Which excitation classes a density-matrix bound needs: hydroxyketene (HOCHCO), (6e, 6o)

The model geometry is planar Cs, with these bond lengths in Å: C1–O1 1.17; C1–C2 1.30; C2–O2 1.37; C2–H1 1.09; O2–H2 0.96. Angles: O1–C1–C2 180°, O2–C2–C1 129°, H1–C2–C1 118°, H2–O2–C2 109°. Dihedral: H2–O2–C2–C1 0°. H is the Coulomb Hamiltonian of 6 electrons in the 6 natural orbitals of a ¹A′ CASSCF/cc-pVDZ solution, with 12 inner orbitals (10 a′, 2 a″) kept full. This finite model is defined by its integrals in double precision, and its lower bounds say nothing about the continuum.

Orbitals (Cs labels; main atomic weights):
1 (a′): σ(C2–H1); H1 1s 41%, C2 2p 40%
2 (a″): mixed π; C2 2p 56%, C1 2p 31%
3 (a′): in-plane π(C1–O1); O1 2p 66%, C1 2p 32%
4 (a′): in-plane π*(C1–O1); C1 2p 60%, O1 2p 32%
5 (a″): π*(C1–O1, C1–C2); C1 2p 47%, C2 2p 39%
6 (a′): σ*(C2–H1); H1 1s 53%, C2 2p 23%

The determinant Φ with occupations |222000⟩ lies at −226.5704 hartree. E is H's lowest singlet eigenvalue, in millihartree (mEh) from there, and −E will be called the correlation energy. If operators are sorted by whether each index is filled or empty in Φ, which classes tighten the lower bound?

Energy bounds are rounded outwards (lower ones down, upper ones up). The gaps and percentages that follow come from the printed numbers.

⟨H⟩ is linear in the one- and two-electron density matrices (the moments), so its minimum under conditions that every state obeys is a lower bound, here certified in interval arithmetic. The minimizing moments are called the optimum. With annihilators a, occupations n = a†a and their total N, ⟨B†B⟩ ≥ 0 for any linear combination B of monomials aa (D), a†a† (Q) or a†a (G). For aaa (T1) or a†aa (T2), the three-electron terms cancel in ⟨B†B + BB†⟩ ≥ 0. The moments are spin-invariant, and obey the sum rules ⟨X(N − 6)⟩ = ⟨XS_z⟩ = 0 for X = 1 or a†a.

Full CI (95 ¹A′ functions) gives a state Ψ with the leading weights |222000⟩ 0.932, |220200⟩ 0.030, |202020⟩ 0.024, |022002⟩ 0.0071, |112011⟩ 0.0029, |200220⟩ 0.00081 and occupations 1.980, 1.945, 1.937, 0.064, 0.055, 0.019. Ψ proves E ≤ −75.4140 and is numerically exact, so a lower bound's gap to that is its own slack. DQG gives E ≥ −80.49 in 0.04 s, a gap of 5.076 mEh, or 6.7% of the correlation energy.

Write o for an annihilator on the filled orbitals 1, 2 and 3, and v for one on the empty 4, 5 and 6. The column Φ has ⟨B†B⟩, or ⟨B†B + BB†⟩, in Φ for a monomial B on distinct spin orbitals. Moments are uncertified. Barring one class of monomials from the B of DQG gives:
class | monomials | Φ | E ≥ without it | factor on the gap
oo (D) | C(6,2) = 15 | 1 | −82.02 | ×1.30
ov (D) | 6×6 = 36 | 0 | −81.12 | ×1.12
vv (D) | C(6,2) = 15 | 0 | −82.03 | ×1.30
o†o† (Q) | C(6,2) = 15 | 0 | −82.65 | ×1.43
o†v† (Q) | 6×6 = 36 | 0 | −81.02 | ×1.10
v†v† (Q) | C(6,2) = 15 | 1 | −82.63 | ×1.42
o†o (G) | 6×6 = 36 | 0 | −125.7 | ×9.91
o†v (G) | 6×6 = 36 | 0 | −185.8 | ×21.7
v†o (G) | 6×6 = 36 | 1 | −169.5 | ×18.5
v†v (G) | 6×6 = 36 | 0 | −125.0 | ×9.77

Without vv, the optimum violates D, for example on orbitals 2 [mixed π], 5 [π*(C1–O1, C1–C2)] and 6 [σ*(C2–H1)]. Take B₁ = a₂↓a₂↑, B₂ = a₅↓a₅↑ and B₃ = a₆↓a₆↑.
rounded mean of | Ψ | optimum
B₁†B₁ = n₂↑n₂↓ | 0.970 | 0.966
B₂†B₂ = n₅↑n₅↓ | 0.026 | 0.027
B₃†B₃ = n₆↑n₆↓ | 0.008 | 0.010
B₁†B₂ = a†₂↑a†₂↓a₅↓a₅↑ | −0.157 | −0.160
B₁†B₃ = a†₂↑a†₂↓a₆↓a₆↑ | −0.007 | −0.032
B₂†B₃ = a†₅↑a†₅↓a₆↓a₆↑ | 0.002 | −0.008
For B = B₁ + 4B₂ + 3B₃, the last column gives ⟨B†B⟩ = 0.966 + 16×0.027 + 9×0.010 − 8×0.160 − 6×0.032 − 24×0.008 = −0.176, against 0.208 in Ψ.

Without o†o†, the optimum violates Q, for example on orbitals 3 [in-plane π(C1–O1)] and 4 [in-plane π*(C1–O1)]. Take B₁ = a†₄↑a†₄↓ and B₂ = a†₃↑a†₃↓.
rounded mean of | Ψ | optimum
B₁†B₁ = (1−n₄↑)(1−n₄↓) = 1 − n₄↑ − n₄↓ + n₄↑n₄↓ | 0.9674 | 0.9657
B₂†B₂ = (1−n₃↑)(1−n₃↓) = 1 − n₃↑ − n₃↓ + n₃↑n₃↓ | 0.0307 | 0.0278
B₁†B₂ = a₄↓a₄↑a†₃↑a†₃↓ = a†₃↑a†₃↓a₄↓a₄↑ | −0.1723 | −0.1729
In the last column the cross term's size exceeds the Cauchy–Schwarz limit √(0.9657×0.0278) = 0.1638. For B = B₁ + 5B₂, ⟨B†B⟩ = 0.9657 + 25×0.0278 − 10×0.1729 = −0.0683, against 0.0119 in Ψ.

Without o†v, the optimum violates G, for example on orbitals 1 [σ(C2–H1)], 3 [in-plane π(C1–O1)], 4 [in-plane π*(C1–O1)] and 6 [σ*(C2–H1)]. Take B₁ = a†₄↑a₃↑, B₂ = a†₃↓a₄↓ and B₃ = a†₁↑a₆↑.
rounded mean of | Ψ | optimum
B₁†B₁ = n₃↑(1−n₄↑) = n₃↑ − n₃↑n₄↑ | 0.968 | 0.918
B₂†B₂ = (1−n₃↓)n₄↓ = n₄↓ − n₃↓n₄↓ | 0.031 | 0.068
B₃†B₃ = (1−n₁↑)n₆↑ = n₆↑ − n₁↑n₆↑ | 0.009 | 0.063
B₁†B₂ = a†₃↑a₄↑a†₃↓a₄↓ = a†₃↑a†₃↓a₄↓a₄↑ | −0.172 | −0.246
B₁†B₃ = a†₃↑a₄↑a†₁↑a₆↑ = −a†₁↑a†₃↑a₆↑a₄↑ | 0.005 | 0.224
B₂†B₃ = a†₄↓a₃↓a†₁↑a₆↑ = −a†₁↑a†₄↓a₆↑a₃↓ | −0.002 | 0.000
For B = B₁ + 2B₂ − 2B₃, the last column gives ⟨B†B⟩ = 0.918 + 4×0.068 + 4×0.063 − 4×0.246 − 4×0.224 − 8×0.000 = −0.438, against 0.436 in Ψ.

Now add one three-index class to DQG. An eigenvalue is the least value of a condition's mean square over B with coefficients of norm 1, here at the DQG optimum (– if above −10⁻⁵).
class | monomials | Φ | eigenvalue | E ≥ | gap closed
ooo (T1) | C(6,3) = 20 | 1 | – | −80.49 | 0%
oov (T1) | C(6,2)×6 = 90 | 0 | −0.0047 | −78.14 | 46%
ovv (T1) | 6×C(6,2) = 90 | 0 | −0.0052 | −78.11 | 47%
vvv (T1) | C(6,3) = 20 | 1 | – | −80.49 | 0%
o†oo (T2) | 6×C(6,2) = 90 | 0 | −0.00088 | −80.34 | 3.0%
o†ov (T2) | 6×6×6 = 216 | 0 | −0.0058 | −78.10 | 47%
o†vv (T2) | 6×C(6,2) = 90 | 1 | – | −80.49 | 0%
v†oo (T2) | 6×C(6,2) = 90 | 1 | – | −80.49 | 0%
v†ov (T2) | 6×6×6 = 216 | 0 | −0.0061 | −78.22 | 45%
v†vv (T2) | 6×C(6,2) = 90 | 0 | −0.00080 | −80.45 | 0.8%

Within o†ov, the DQG optimum violates T2, for example on orbitals 1 [σ(C2–H1)], 2 [mixed π], 5 [π*(C1–O1, C1–C2)] and 6 [σ*(C2–H1)]. Take B₁ = a†₁↓a₆↓a₂↑ and B₂ = a†₁↓a₅↓a₁↑ (braces are anticommutators).
rounded mean of | Ψ | DQG
{B₁†, B₁} = (1−n₁↓)n₂↑n₆↓ + n₁↓(1−n₂↑)(1−n₆↓) = n₁↓ − n₁↓n₂↑ − n₁↓n₆↓ + n₂↑n₆↓ | 0.0334 | 0.0314
{B₂†, B₂} = n₁↑(1−n₁↓)n₅↓ + (1−n₁↑)n₁↓(1−n₅↓) | 0.0017 | −0.0004
{B₁†, B₂} = [(1−n₁↓) + n₁↓]a†₂↑a†₆↓a₅↓a₁↑ = a†₂↑a†₆↓a₅↓a₁↑ | 0.0050 | 0.0070
The last column's −0.0004 for B₂ is already impossible, and the cross term makes it worse. For B = B₁ − 3B₂, ⟨B†B + BB†⟩ = 0.0314 − 9×0.0004 − 6×0.0070 = −0.0142, against 0.0187 in Ψ. Alone, this 2×2 block gives E ≥ −80.20, closing 5.7% of the gap.

Two classes in the same B also bring their cross terms. The best six of the 21 pairs within T1 or T2:
pair | their separate shares | E ≥ | gap closed
oov with vvv | 46% and 0% | −77.087 | 67%
oov with ovv | 46% and 47% | −77.094 | 67%
o†ov with v†oo | 47% and 0% | −77.105 | 67%
ovv with ooo | 47% and 0% | −77.158 | 66%
o†ov with v†ov | 47% and 45% | −77.188 | 65%
o†ov with v†vv | 47% and 0.8% | −77.249 | 64%

Across oov and vvv, the DQG optimum violates T1, for example on orbitals 3 [in-plane π(C1–O1)], 4 [in-plane π*(C1–O1)] and 6 [σ*(C2–H1)]. Take B₁ = a₆↑a₄↓a₄↑ and B₂ = a₆↑a₃↓a₃↑.
rounded mean of | Ψ | DQG
{B₁†, B₁} = n₄↑n₄↓n₆↑ + (1−n₄↑)(1−n₄↓)(1−n₆↑) = 1 − n₄↑ − n₄↓ − n₆↑ + n₄↑n₄↓ + n₄↑n₆↑ + n₄↓n₆↑ | 0.9585 | 0.9709
{B₂†, B₂} = n₃↑n₃↓n₆↑ + (1−n₃↑)(1−n₃↓)(1−n₆↑) | 0.0394 | 0.0284
{B₁†, B₂} = [n₆↑ + (1−n₆↑)]a†₄↑a†₄↓a₃↓a₃↑ = a†₄↑a†₄↓a₃↓a₃↑ | −0.1723 | −0.1725
In the last column the cross term's size exceeds the Cauchy–Schwarz limit √(0.9709×0.0284) = 0.1661. For B = B₁ + 5B₂, ⟨B†B + BB†⟩ = 0.9709 + 25×0.0284 − 10×0.1725 = −0.0441, against 0.2205 in Ψ. Alone, this 2×2 block gains next to nothing.

Across oov and ovv, the DQG optimum violates T1, for example on orbitals 2 [mixed π], 3 [in-plane π(C1–O1)], 5 [π*(C1–O1, C1–C2)] and 6 [σ*(C2–H1)]. Take B₁ = a₅↑a₃↓a₂↑ and B₂ = a₆↓a₅↑a₂↑.
rounded mean of | Ψ | DQG
{B₁†, B₁} = n₂↑n₃↓n₅↑ + (1−n₂↑)(1−n₃↓)(1−n₅↑) = 1 − n₂↑ − n₃↓ − n₅↑ + n₂↑n₃↓ + n₂↑n₅↑ + n₃↓n₅↑ | 0.0007 | 0.0000
{B₂†, B₂} = n₂↑n₅↑n₆↓ + (1−n₂↑)(1−n₅↑)(1−n₆↓) | 0.0009 | −0.0001
{B₁†, B₂} = −[n₂↑n₅↑ − (1−n₂↑)(1−n₅↑)]a†₃↓a₆↓ = (1 − n₂↑ − n₅↑)a†₃↓a₆↓ | 0.0000 | −0.0004
The last column's −0.0001 for B₂ is already impossible, and the cross term makes it worse. For B = B₁ + B₂, ⟨B†B + BB†⟩ = 0.0000 − 0.0001 − 2×0.0004 = −0.0009, against 0.0016 in Ψ. Alone, this 2×2 block gains next to nothing.

From the best pair, classes are added according to the eigenvalue that they expose at the last optimum.
added | eigenvalue | spin-adapted operators | E ≥ | gap over −E | DQG gap closed | seconds
oov, vvv | −0.0059 | 45 | −77.087 | 2.2% | 67% | 0.05
ovv | −0.0027 | 81 | −76.127 | 0.95% | 86% | 0.09
ooo | −0.00041 | 90 | −75.994 | 0.77% | 89% | 0.08
o†ov | −0.00011 | 171 | −75.989 | 0.76% | 89% | 0.1
v†oo | −0.00025 | 207 | −75.946 | 0.71% | 90% | 0.1
v†vv | −0.00072 | 243 | −75.846 | 0.57% | 91% | 0.1
v†ov | −0.00025 | 324 | −75.674 | 0.34% | 95% | 0.3
o†oo | −0.00012 | 360 | −75.5760 | 0.21% | 97% | 0.3
o†vv | −0.00009 | 396 | −75.4898 | 0.10% | 99% | 0.4

With 11% of the operators, oov and vvv bring 68% of what all of T1 and T2 bring.